Local energies of the spin-1 XXZ chain with single-ion anisotropy and a field along z

Each site n ∈ ℤ has a spin Sₙ of length 1 (ħ = 1), and

H = Σₙ [SˣₙSˣₙ₊₁ + SʸₙSʸₙ₊₁ + 0.5 SᶻₙSᶻₙ₊₁ + 0.25 (Sᶻₙ)² − 0.5 Sᶻₙ].

Bound the ground-state energy per site, e, by Barta's inequality with Jastrow functions.

Bounds are rounded outwards (lower ones down, upper ones and ⟨H⟩ up). Gaps come from the printed bounds.

Turning S₁, S₃, … by π about z leaves no positive off-diagonal element. The ground state is then nonnegative, so for any ψ > 0, e is an average of the local energy Hψ/ψ per site over configurations, and at least its minimum. For spins of length s and z component m, put ψ = φ Π √binomial(2s, s + m). A step from m to m ± 1 then contributes s ∓ m in place of a square root. In patterns, +, 0 and − are m = 1, 0 and −1.

For φ = 1 the local energy is 0.25 on the repeated pattern +, −1 on 0, 1.25 on −, −1.125 on +0, −2.25 on +−, −1.6875 on +0+− and −1.4375 on +−0−, and a search of all patterns finds nothing lower than −2.25.

For φ = Πₙ u^((Sᶻₙ)²), lowering Sᶻₙ and raising Sᶻₙ₊₁ multiplies φ by u^(−2Sᶻₙ + 2Sᶻₙ₊₁ + 2) (with the values before the move).

pattern | local energy | at u = 5/4
+ | 0.25 | 0.2500
0 | −u² | −1.5625
− | 1.25 | 1.2500
+0 | −1.125 | −1.1250
+− | −0.25 − 2u⁻² | −1.5300
+000 | −0.5625 − 0.5u² | −1.3438

Each piece of the local energy depends on at most two consecutive spins, so a configuration is a path through overlapping words, and the lowest is a cycle. The table shows a few, including the lowest from a search of them all, the pattern 0, so e ≥ −1.5625. In units of 1/400, the pieces that depend on a word's last spin and on none later add up to 100 on ++, −400 on +0, −412 on +−, −500 on 0+, −625 on 00, −100 on 0−, −812 on −+, −400 on −0, 500 on −−. With V equal to 0 on +, 0 on 0, −187 on −, adding V(word without its first spin) − V(word without its last) brings each to −625 or more.

For φ = Πₙ u^((Sᶻₙ)²) v^(SᶻₙSᶻₙ₊₁), lowering Sᶻₙ and raising Sᶻₙ₊₁ multiplies φ by u^(−2Sᶻₙ + 2Sᶻₙ₊₁ + 2) v^(−Sᶻₙ₋₁ + Sᶻₙ − Sᶻₙ₊₁ + Sᶻₙ₊₂ − 1).

pattern | local energy | at u = 24/25, v = 10/13
+ | 0.25 | 0.2500
0 | −u²v⁻¹ | −1.1981
− | 1.25 | 1.2500
+0 | −0.125 − v | −0.8942
+− | −0.25 − 2u⁻²v³ | −1.2378
+0− | −2/3 − (2/3)u⁻²v | −1.2231
+000+− | −0.125 − (2/3)u⁻²v² − (1/3)v − (1/6)(u²v⁻² + u²) | −1.2226
++−0+0− | −0.25 − (4/7)u⁻² − (2/7)v⁻¹ | −1.2415

With words of four spins, the search finds no cycle below the pattern ++−0+0−, so e ≥ −1.2415.

A matrix-product state of bond dimension 32 gives e ≤ −1.124. Each row below optimizes one factor for every product of z components of its type, but for the conserved total, whose factor affects only ⟨H⟩ and is tuned for that. The factors printed above were simplified, so a row of the same type can do better. A gap is the distance to −1.124 as a fraction of that bound's depth below the infinite-temperature energy of 1/6.

products | factors | e ≥ | gap | some lowest patterns | ⟨H⟩ in ψ | time without ⟨H⟩
one site | 1 | −1.545 | 33% | 0, +− | −0.843 | 0.01 s
pairs, distance ≤ 1 | 2 | −1.225 | 7.8% | 0, +000+−, ++−0+0− | −1.041 | 0.01 s
pairs, distance ≤ 2 | 3 | −1.203 | 6.1% | 0, +−, ++−− | −1.069 | 0.01 s
pairs, distance ≤ 3 | 4 | −1.184 | 4.6% | ++0−0, +00000, +00000+−+− | −1.090 | 0.04 s
pairs, distance ≤ 4 | 5 | −1.177 | 4.1% | ++0−+−0, ++−+−+−, +000000 | not computed | 0.6 s
degree ≤ 4, distance ≤ 2 | 13 | −1.183 | 4.6% | +0000+−, +0000+0−, +0000+−0 | −1.072 | 0.1 s
degree ≤ 4, distance ≤ 3 | 26 | −1.163 | 3.0% | +++−−, +0000+−+−, +00000+−+− | −1.093 | 1 s

So local energies and that state give −1.163 ≤ e ≤ −1.124. The lower bound comes from the optimized factors of the row “degree ≤ 4, distance ≤ 3”, by a separate certificate that is not printed. For comparison, locally translation-invariant density matrices on five spins give e ≥ −1.163 (0.3 s).